Stability against breakup of charges (+1, −1, −2, +2) of masses (10, 10, 3, 1) in a plane

Four point charges move in a continuous plane, with H = Σ pᵢ²/2mᵢ + Σᵢ<ⱼ qᵢqⱼ/rᵢⱼ and ħ = 1. Particles 1 to 4 have charges +1, −1, −2, +2 and masses 10, 10, 3, 1. E is the bottom of the spectrum, at zero total momentum. Labels such as 12 name groups of particles. Is there a bound state, and by how much?

All bounds are rounded outwards (lower ones down, upper ones up), with T and the required −V rounded up. Percentages come from the printed numbers and, except the first trial function's, are rounded down.

By the HVZ theorem the continuum starts at the lowest breakup into two fragments. A trial energy proves binding only against lower bounds on those. A fragment with no attraction counts as 0, and a pair with attraction −g/r and ν = 1/mᵢ + 1/mⱼ has −2g²/ν. Triples are bounded below by a verified local energy (Barta) or by their pairs. Upper bounds come from Gaussians or from their own breakups. Rounded outwards:
12: g = 1, ν = 0.2, energy −10
13: g = 2, ν = 13/30, energy [−18.462, −18.461]
24: g = 2, ν = 1.1, energy [−7.273, −7.272]
34: g = 4, ν = 4/3, energy −24
123: [−18.491, −18.461], not shown to be below its pair 13
124: [−10.021, −10.000], not shown to be below its pair 12
134: [−28.559, −28.378], at least 18% below its pair 34
234: [−24.381, −24.177], at least 0.73% below its pair 34

The breakups are:
fragments | their charges | energy
12 + 34 | 0, 0 | −34
134 + 2 | +1, −1 | [−28.559, −28.378]
13 + 24 | −1, +1 | [−25.735, −25.733]
234 + 1 | −1, +1 | [−24.381, −24.177]
123 + 4 | −2, +2 | [−18.491, −18.461]
124 + 3 | +2, −2 | [−10.021, −10.000]
14 + 23 | +3, −3 | 0
The lowest is 12 + 34.

A first trial function is exp(−Σ aᵢⱼrᵢⱼ²), with a₁₂ = 39, a₁₃ = 0.23, a₂₄ = 0.040, a₃₄ = 14 and the rest zero. Its kinetic energy is Σaν ≈ (39 × 0.2 + 0.23 × 13/30 + 0.040 × 1.1 + 14 × 4/3) ≈ 26.6. Each ⟨1/r⟩ is √(2π/Ω), where Ω is the pair's resistance in a network of conductances aᵢⱼ: Ω₁₂ = 0.02562, Ω₁₃ = 3.706, Ω₁₄ = 3.756, Ω₂₃ = 3.724, Ω₂₄ = 3.774, Ω₃₄ = 0.07126. The potential energy is −15.66 − 2 × 1.302 + 2 × 1.293 + 2 × 1.299 − 2 × 1.290 − 4 × 9.390 ≈ −53.2. The total, about −26.6, is 22% short of −34.000.

Sums of such Gaussians, with every aᵢⱼ locally optimized as a random search adds terms, under a growing cap on their widths, give in ball arithmetic the upper bounds U. Margins are relative, and rounded down.
Gaussians | U | margin below −34.000 | seconds
1 | −26.6 | −21.8% | 0.06
3 | −32.1 | −5.59% | 0.2
8 | −33.7 | −0.883% | 0.4
20 | −35.128 | 3.31% | 0.9
60 | −35.548 | 4.55% | 2.2
200 | −35.592 | 4.68% | 8.9

U first passes −34.000 with 20 Gaussians. The system is bound, by at least 1.59. A separate splitting of H into triples gives E ≥ −40.87, so the binding energy is at most 6.87.

In the last trial state (⟨1/r⟩ is rounded so as to raise the energy, and ⟨r⟩ is uncertified):
pairs | qᵢqⱼ | ⟨1/r⟩ | ⟨r⟩ | ⟨r⟩ of the pair alone
12 | −1 | 14.900 | 0.144 | 0.100
13 | −2 | 11.600 | 0.208 | 0.108
14 | +2 | 6.0746 | 0.275 | –
23 | +2 | 5.9111 | 0.262 | –
24 | −2 | 6.6727 | 0.278 | 0.275
34 | −4 | 10.927 | 0.184 | 0.167
Its potential energy is thus V ≤ −71.182, and its kinetic energy is found to be T ≤ 46.397/m₁ + 32.775/m₂ + 32.262/m₃ + 16.922/m₄. For other masses the same state, best dilated, gives E ≤ −V²/(4T). That proves binding if it's below each breakup whose fragments don't have opposite charges, since a 1/r tail binds any that do. For example:
change | T | E ≤ | those breakups ≥ | verdict
m₁ × 0.8 | 36.754 | −34.46 | −32.89 (12 + 34) | bound
m₁ × 1.25 | 34.666 | −36.54 | −35.12 (12 + 34) | bound
m₂ × 0.8 | 36.413 | −34.78 | −32.89 (12 + 34) | bound
m₂ × 1.25 | 34.938 | −36.25 | −35.12 (12 + 34) | bound
m₃ × 0.8 | 38.282 | −33.08 | −32.59 (12 + 34) | bound
m₃ × 1.25 | 33.443 | −37.87 | −35.27 (12 + 34) | bound
m₄ × 0.8 | 39.824 | −31.80 | −30.22 (12 + 34) | bound
m₄ × 1.25 | 32.209 | −39.32 | −38.24 (12 + 34) | bound
At the original masses it's enough that −V ≥ 69.576 > √(4 × 35.594 × 34.000). The repulsions add up to at most 23.98 and can only raise thresholds, so they could all be 6.6% stronger.